Spin-1 Ising chain, with J₁, J₂, K₁ and D

An infinite chain has spins S = 0 or ±1. The energy is the sum over i of w = J₁Sᵢ₋₁Sᵢ + J₂Sᵢ₋₂Sᵢ + K₁Sᵢ₋₁²Sᵢ² + DSᵢ². Bound the least energy per site, E₀, over all sequences, for (J₁, J₂, K₁, D) = (3, 1, 2, −1), (−1, −1, 3, −1) and (−4, 5, 5, 3).

A sequence is a walk v → v′ on 9 states, the last two symbols, and w(x) is the cost of appending x. For any function u, u(v′) − u(v) telescopes, so E₀ ≥ min [w + u(v′) − u(v)] over all steps. Any cycle's mean cost is an upper bound, and the best u reaches the minimum mean cycle.

For (3, 1, 2, −1), no step is cheaper than appending − to ++, so E₀ ≥ −3 − 1 + 2 − 1 = −3. Howard's policy iteration chooses one step p from each state, at first the cheapest. It keeps the best cycle, reroutes the states that miss it, and solves u(v) = w − (cycle mean) + u(v′) along p. The next round takes the steps of least w + u(v′). The table gives each round's p, after rerouting, and its u.

v | w(+) | w(0) | w(−) | p₁ | u₁ | p₂ | u₂ | p₃ | u₃ | p₄ | u₄
++ | 5 | 0 | −3 | − | −2 | 0 | 4/3 | − | 0 | − | 0
+0 | 0 | 0 | −2 | − | −2 | − | 0 | − | 0 | − | 0
+− | −1 | 0 | 3 | + | 0 | 0 | 2 | + | 5/3 | + | 5/3
0+ | 4 | 0 | −2 | − | −1 | 0 | 4/3 | 0 | 4/3 | − | 1
00 | −1 | 0 | −1 | + | −1 | − | 1 | − | 1 | − | 1
0− | −2 | 0 | 4 | + | −1 | + | 2/3 | + | 2/3 | + | 2/3
−+ | 3 | 0 | −1 | − | 0 | 0 | 4/3 | 0 | 4/3 | 0 | 4/3
−0 | −2 | 0 | 0 | + | −2 | + | 2/3 | + | 2/3 | + | 1/3
−− | −3 | 0 | 5 | + | −2 | + | −1/3 | + | −1/3 | + | −1/3

Gaps are relative to the full range of the energy per site, from the minimum to the maximum mean cycle, 19/3.
Round 1: repeating (+−) gives E₀ ≤ −1. A worst step, +− → −0, gives E₀ ≥ −2, a gap of 16%.
Round 2: repeating (−+0) gives E₀ ≤ −4/3. The worst step, ++ → +−, gives E₀ ≥ −3 + 2 − 4/3 = −7/3, a gap of 16%.
Round 3: repeating (−+0) gives E₀ ≤ −4/3. The worst step, 0+ → +−, gives E₀ ≥ −2 + 5/3 − 4/3 = −5/3, a gap of 5.3%.
Round 4: repeating (−+0) gives E₀ ≤ −4/3. Take u = u₄. Then no excess Δ = w + u(v′) − u(v) + 4/3 is negative:

v | u | Δ(+) | Δ(0) | Δ(−)
++ | 0 | 19/3 | 4/3 | 0
+0 | 0 | 7/3 | 7/3 | 0
+− | 5/3 | 0 | 0 | 7/3
0+ | 1 | 13/3 | 1/3 | 0
00 | 1 | 1/3 | 4/3 | 0
0− | 2/3 | 0 | 1 | 13/3
−+ | 4/3 | 3 | 0 | 2/3
−0 | 1/3 | 0 | 2 | 5/3
−− | −1/3 | 0 | 2 | 19/3

Δ vanishes along 0− → −+ → +0 → 0−, which repeats (+0−), so E₀ = (K₁ + 2D − J₁ − J₂)/3 = −4/3. The only other such cycle, (+−0), shares no state with it, so there is no residual entropy. Now vary K₁ alone. As E₀ is concave, certificates at the crossings and limits (not shown) prove the whole table.

a ground state | E₀ | range
(+−) | K₁ − 3 | K₁ ≤ 3/2
(+0−) | (K₁ − 6)/3 | 3/2 ≤ K₁ ≤ 3
(+0−0) | −1 | K₁ ≥ 3

For (−1, −1, 3, −1), no step is cheaper than appending + to +0, so E₀ ≥ −1 − 1 = −2.

v | w(+) | w(0) | w(−) | p₁ | u₁
++ | 0 | 0 | 4 | 0 | 1
+0 | −2 | 0 | 0 | + | 0
+− | 2 | 0 | 2 | 0 | 3
0+ | 1 | 0 | 3 | 0 | 1
00 | −1 | 0 | −1 | + | 1
0− | 3 | 0 | 1 | 0 | 3
−+ | 2 | 0 | 2 | 0 | 1
−0 | 0 | 0 | −2 | + | 2
−− | 4 | 0 | 0 | 0 | 3

Round 1: repeating (+0) gives E₀ ≤ −1. Take u = u₁. Then no excess Δ = w + u(v′) − u(v) + 1 is negative:

v | u | Δ(+) | Δ(0) | Δ(−)
++ | 1 | 1 | 0 | 7
+0 | 0 | 0 | 2 | 4
+− | 3 | 1 | 0 | 3
0+ | 1 | 2 | 0 | 6
00 | 1 | 0 | 1 | 2
0− | 3 | 2 | 0 | 2
−+ | 1 | 3 | 0 | 5
−0 | 2 | 0 | 0 | 0
−− | 3 | 3 | 0 | 1

Δ vanishes along +0 → 0+ → +0, which repeats (+0), so E₀ = (J₂ + D)/2 = −1. The only other such cycle, (0−), shares no state with it, so there is no residual entropy. Now vary J₂ alone.

a ground state | E₀ | range
(+) | 1 + J₂ | J₂ ≤ −3
(+0) | (J₂ − 1)/2 | −3 ≤ J₂ ≤ 0
(+0−0) | (−1 − J₂)/2 | 0 ≤ J₂ ≤ 5
(++−−) | 2 − J₂ | J₂ ≥ 5

For (−4, 5, 5, 3), no step is cheaper than appending − to +0, so E₀ ≥ −5 + 3 = −2.

v | w(+) | w(0) | w(−) | p₁ | u₁
++ | 9 | 0 | 7 | 0 | 1
+0 | 8 | 0 | −2 | − | 0
+− | 17 | 0 | −1 | − | 1
0+ | 4 | 0 | 12 | 0 | 1
00 | 3 | 0 | 3 | + | 5
0− | 12 | 0 | 4 | 0 | 1
−+ | −1 | 0 | 17 | + | 1
−0 | −2 | 0 | 8 | + | 0
−− | 7 | 0 | 9 | 0 | 1

Round 1: repeating (−0+0) gives E₀ ≤ −1. Take u = u₁. Then no excess Δ = w + u(v′) − u(v) + 1 is negative:

v | u | Δ(+) | Δ(0) | Δ(−)
++ | 1 | 10 | 0 | 8
+0 | 0 | 10 | 6 | 0
+− | 1 | 18 | 0 | 0
0+ | 1 | 5 | 0 | 13
00 | 5 | 0 | 1 | 0
0− | 1 | 13 | 0 | 5
−+ | 1 | 0 | 0 | 18
−0 | 0 | 0 | 6 | 10
−− | 1 | 8 | 0 | 10

Δ vanishes along −0 → 0+ → +0 → 0− → −0, which repeats (+0−0), so E₀ = (D − J₂)/2 = −1. No other cycle ties. A cheapest fault, …(+0−0) ++0−0 (+0−0)…, pays 5 on 0+ → ++. Now vary J₂ alone.

a ground state | E₀ | range
(+) | 4 + J₂ | J₂ ≤ −5
(+0) | (3 + J₂)/2 | −5 ≤ J₂ ≤ −3
(0) | 0 | −3 ≤ J₂ ≤ 3
(+0−0) | (3 − J₂)/2 | 3 ≤ J₂ ≤ 13
(++−−) | 8 − J₂ | J₂ ≥ 13